A lower bound from overlapping impurity models for an 11-site piece of the triangular lattice in the Hubbard model

The sites, with one orbital each, lie on a triangular grid:

   1
 2   3           4
       5   6   7   8
     9  10  11

The 16 nearest-neighbour bonds are 1–2–3, 5–6–7–8, 9–10–11, 1–3, 3–5, 4–7, 4–8, 5–9, 5–10, 6–10, 6–11 and 7–11. The Hamiltonian is H = −t Σ hᵢⱼ + U Σ nᵢ↑nᵢ↓, where hᵢⱼ = Σσ (c†ᵢσ cⱼσ + h.c.) hops along a bond. Here t = −1 and U = 1, so energies are in units of |t|.

We bound E₀, the lowest energy of this finite lattice model with 10 electrons, by writing H as small impurity models plus free electrons.

Bounds are rounded outwards (lower ones down, upper ones up). Gaps and their percentages come from the printed numbers.

The one-electron levels are −2.044, −1.891, −1 (four times), −0.250, 0.745, 1.860, 2.241 and 3.339, so 10 free electrons leave an open shell, with six in the four orbitals at −1. The best determinant found, with Sᶻ = 1, gives −11.783 and a Lanczos vector of spin 1 over 213,444 determinants gives E₀ ≤ −11.919. The difference, 0.136, serves as the correlation energy.

Let P be the spin-summed density matrix of free electrons at a temperature τ. For τ = 0.2, the best of seven tried for single sites, the chemical potential is −0.79 and the occupations, each rounded from its full value, are over 1.99, 1.99, 1.47 (×4), 0.12 and under 0.01 (×4). In P, site i is tied to just one other orbital, its bath fᵢ ∝ Σ Pᵢⱼcⱼ over j ≠ i. Since n↑n↓ = 0.5(n − 1)² + 0.5(n − 1), we take from H, for each site, the two-orbital piece 0.5(nᵢ − 1)² − vΣσ(c†ᵢσfᵢσ + h.c.) + a(nᵢ − 1) + b(Σσ f†ᵢσfᵢσ − 1), with fᵢ normalized. What remains has no interaction, and the lowest energies of all the parts add up to a lower bound, although the fᵢ overlap. A piece's lowest energy is taken over all electron numbers. Below, fᵢ is row i of 100P, rounded and without its smallest entries, for the first of the equivalent sites; v, a and b are tuned; and the slack is the piece's mean in the symmetry-averaged trial state less its bound.

sites | fᵢ ∝ | v | a | b | energy ≥ | slack
1, 2 | −57c₂ − 38c₃ + 19c₅ − 10c₁₁ + 8c₆ − 6c₁₀ − 5c₉ | 0.28 | 0.33 | 0.22 | −0.3675 | 0.028
3 | −60c₅ − 38c₁ − 38c₂ + 19c₁₀ + 18c₉ + 12c₁₁ − 6c₆ | 0.26 | 0.27 | 0.21 | −0.3306 | 0.069
4, 8 | −56c₈ − 43c₇ + 15c₁₁ + 14c₆ − 10c₉ | 0.37 | 0.4 | 0.32 | −0.5355 | 0.025
5 | −60c₃ − 47c₆ + 33c₁₁ − 31c₉ − 24c₁₀ + 19c₁ + 19c₂ + 6c₇ | 0.46 | −0.32 | −0.47 | −0.7103 | 0.023
6 | −47c₅ − 42c₇ − 37c₁₁ + 32c₉ − 23c₁₀ + 14c₄ + 14c₈ + 8c₁ + 8c₂ − 6c₃ | 0.24 | 0.24 | 0.19 | −0.2940 | 0.068
7 | −43c₄ − 43c₈ − 42c₆ − 42c₁₁ + 15c₁₀ + 11c₉ + 6c₅ | 0.37 | 0.22 | 0.38 | −0.5458 | 0.071
9 | −58c₁₀ + 32c₆ − 31c₅ + 18c₃ + 11c₇ − 10c₄ − 10c₈ + 9c₁₁ − 5c₁ − 5c₂ | 0.18 | 0.4 | 0.12 | −0.2210 | 0.059
10 | −58c₉ − 48c₁₁ − 24c₅ − 23c₆ + 19c₃ + 15c₇ − 6c₁ − 6c₂ | 0.23 | 0.16 | 0.19 | −0.2759 | 0.066
11 | −48c₁₀ − 42c₇ − 37c₆ + 33c₅ + 15c₄ + 15c₈ + 12c₃ − 10c₁ − 10c₂ + 9c₉ | 0.33 | 0.34 | 0.28 | −0.4570 | 0.051

The 11 pieces add up to at least −4.6406. H's one-body matrix less theirs has eigenvalues e = −1.8836, −1.0994, −1.0290, −1.0261, −1.0257, −1.0238, −1.0212, −0.5164, 0.4870, 0.9458 and 2.4425, and the remainder is Σ e(n − 1) over those orbitals, plus (U/2)(10 − 11) = −0.5. With 10 electrons Σ e(n − 1) is at least −7.378, so E₀ ≥ −0.5 − 7.378 − 4.6406 = −12.5186. The 11 pieces' slacks add up to 0.513, which is 86% of the 0.5996 between this and the upper bound.

With P unrounded, τ sets how far the baths reach. A piece can also be a bond with its baths (orthogonalized to it and each other), any one-body terms and tuned shares of U. Each bound is found and verified in about 0.2 s for sites and 1.1 s for bonds, and gaps are shares of the correlation energy.

τ | neighbours' share of Σ Pᵢⱼ², i ≠ j | E₀ ≥ from 11 sites | gap | E₀ ≥ from 16 bonds | gap
0.1 | 83% | −12.483 | 415% | −12.161 | 178%
0.2 | 85% | −12.472 | 407% | −12.159 | 176%
0.3 | 87% | −12.483 | 415% | −12.161 | 178%
0.5 | 91% | −12.490 | 420% | −12.171 | 185%
0.7 | 95% | −12.487 | 418% | −12.172 | 186%
1 | 97% | −12.487 | 418% | −12.184 | 195%
2 | 99.5% | −12.500 | 427% | −12.223 | 224%

Without baths, the bounds and gaps are −13.871 (1435%) for sites, −13.519 (1176%) for bonds, −12.656 (542%) for triples and −12.379 (338%) for connected sets of four. At best, −12.159 ≤ E₀ ≤ −11.919. At other U, the best of those temperatures give:

U | best determinant | E₀ ≤ | τ | E₀ ≥ from sites | gap | τ | E₀ ≥ from bonds | gap
0.5 | −12.8165 | −12.8513 | 0.1 | −13.1087 | 740% | 0.1 | −12.9423 | 261%
2 | −9.807 | −10.307 | 1 | −11.311 | 201% | 0.7 | −10.865 | 112%
4 | −6.931 | −8.069 | 2 | −9.849 | 156% | 1 | −9.069 | 88%
8 | −4.666 | −5.937 | 2 | −8.580 | 208% | 2 | −7.407 | 116%